Ising model on the square lattice: how to share the energy among clusters

The infinite square lattice consists of the integer points (x, y), with metric R² = x² + y². Each site has a spin σ = ±1, and H = Σ J σᵢσⱼ − Σ h σᵢ, counting each pair once, with couplings labelled by symmetry class.

class | R² | example | pairs per site
1 | 1 | (0,0) to (1,0) | 2
2 | 2 | (0,0) to (1,1) | 2
3 | 4 | (0,0) to (2,0) | 2
5 | 8 | (0,0) to (2,2) | 2

Bound the ground-state energy per site, E₀, for (J₁, J₂, J₃, J₅, h) = (3, 1, 1, 1, 14), (6, 2, 4, 5, 34) and (5, 1, 1, 1, 15).

Lower bounds given as decimals are rounded down. Gaps come from the printed bounds.

With spatial averages M = ⟨σ⟩ and C = ⟨σᵢσⱼ⟩, the energy per site is E = 2J₁C₁ + 2J₂C₂ + 2J₃C₃ + 2J₅C₅ − hM. If a cluster's energy ε averages to E over its symmetry images, then E₀ ≥ min ε. Equal shares divide each coefficient by the number of such terms in the cluster. Optimized shares, from a linear program, move weight between terms that are congruent under the lattice's symmetries. Consistent marginals also allow differences of congruent products that are not in H, which average to zero too. Every bound is checked exactly on all states. The clusters need not be nested, and a site's letter also stands for its value.

sites | cluster | terms in M, C₁, C₂, C₃, C₅ | states up to symmetry
9 | a (0,0), b (1,0), c (2,0), d (0,1), e (1,1), f (2,1), g (0,2), k (1,2), l (2,2) | 9, 12, 8, 6, 2 | 102
10 | a (0,−1), b (2,−1), c (0,0), d (1,0), e (2,0), f (0,1), g (1,1), k (2,1), l (0,2), m (2,2) | 10, 11, 8, 8, 4 | 288
13 | a (1,−1), b (0,0), c (1,0), d (2,0), e (−1,1), f (0,1), g (1,1), k (2,1), l (3,1), m (0,2), o (1,2), p (2,2), r (1,3) | 13, 16, 16, 10, 6 | 1236

For (3, 1, 1, 1, 14), take σ = −1 only where 2x − y ≡ 0, 3 mod 7 (7-site cell). Its moments (M, C₁, C₂, C₃, C₅) are (3/7, −1/7, 1/7, 1/7, −1/7), so E₀ ≤ −46/7. The table gives a lowest state of each cluster under equal shares, and its lower bounds. Gaps, in brackets, are relative to the ordering energy (a uniformly random configuration’s energy minus this one’s), 46/7.

sites | lowest state | equal | optimized | marginals
9 | ++−−++++− | −23/3 (17%) | −53/8 (0.82%) | −46/7
10 | ++++−−++++ | −437/55 (21%) | −142/21 (2.9%) | −46/7
13 | +++−+−−++++−+ | −7.018 (6.8%) | −878/133 (0.46%) | −46/7

So E₀ = −46/7. On 9 sites equal shares pick ++−−++++−, which, averaged over the cluster's symmetries, gives ⟨e⟩ = 1 but ⟨a⟩ = 0, although these are congruent. On 9 sites optimized shares still allow ++++−+++− (1/4), +++−+−++− (1/8), ++−−++++− (3/16), ++−−+++−+ (3/8) and ++−−−+++− (1/16), which give ⟨abek⟩ = −1/4 but ⟨abcd⟩ = 0.

For (6, 2, 4, 5, 34), take σ = −1 only where 2x − y ≡ 0, 1, 5, 8 mod 12 (12-site cell). Its moments are (1/3, −1/6, 0, 0, −1/3), so E₀ ≤ −50/3. Gaps, in brackets, are relative to the ordering energy, 50/3.

sites | lowest state | equal | optimized | marginals
9 | ++−−++++− | −70/3 (40%) | −17 (2.0%) | −50/3
10 | ++−+−−+−++ | −1224/55 (34%) | −220/13 (1.5%) | −50/3
13 | ++−+−+++−−+−+ | −271/13 (25%) | −17 (2.0%) | −50/3

So E₀ = −50/3. On 9 sites equal shares pick ++−−++++−, which gives ⟨b⟩ = 1/2 but ⟨a⟩ = 0. On 9 sites optimized shares still allow ++++−+−+− (1/4), ++−−++++− (1/8), ++−−+++−+ (1/4), ++−−+−+−+ (1/4) and ++−−−+++− (1/8), which give ⟨abk⟩ = −1/8 but ⟨abg⟩ = 1/8.

For (5, 1, 1, 1, 15), take σ = −1 only where 3x + 2y ≡ 0, 1, 5, 6 mod 12 (12-site cell). Its moments are (1/3, −1/3, 1/3, 1/6, −1/3), so E₀ ≤ −8. Gaps, in brackets, are relative to the ordering energy, 8. An entry “same” repeats the bound to its left.

sites | lowest state | equal | optimized | marginals
9 | ++++−+−+− | −26/3 (8.3%) | −105/13 (0.96%) | −8
10 | +++−+−+−++ | −114/11 (30%) | −73/9 (1.4%) | −8
13 | ++−++−+−++−++ | −127/13 (22%) | −8 | same

So E₀ = −8.

The linear programs for the two largest clusters took 0.2 s on 10 sites and 1 s on 13 sites.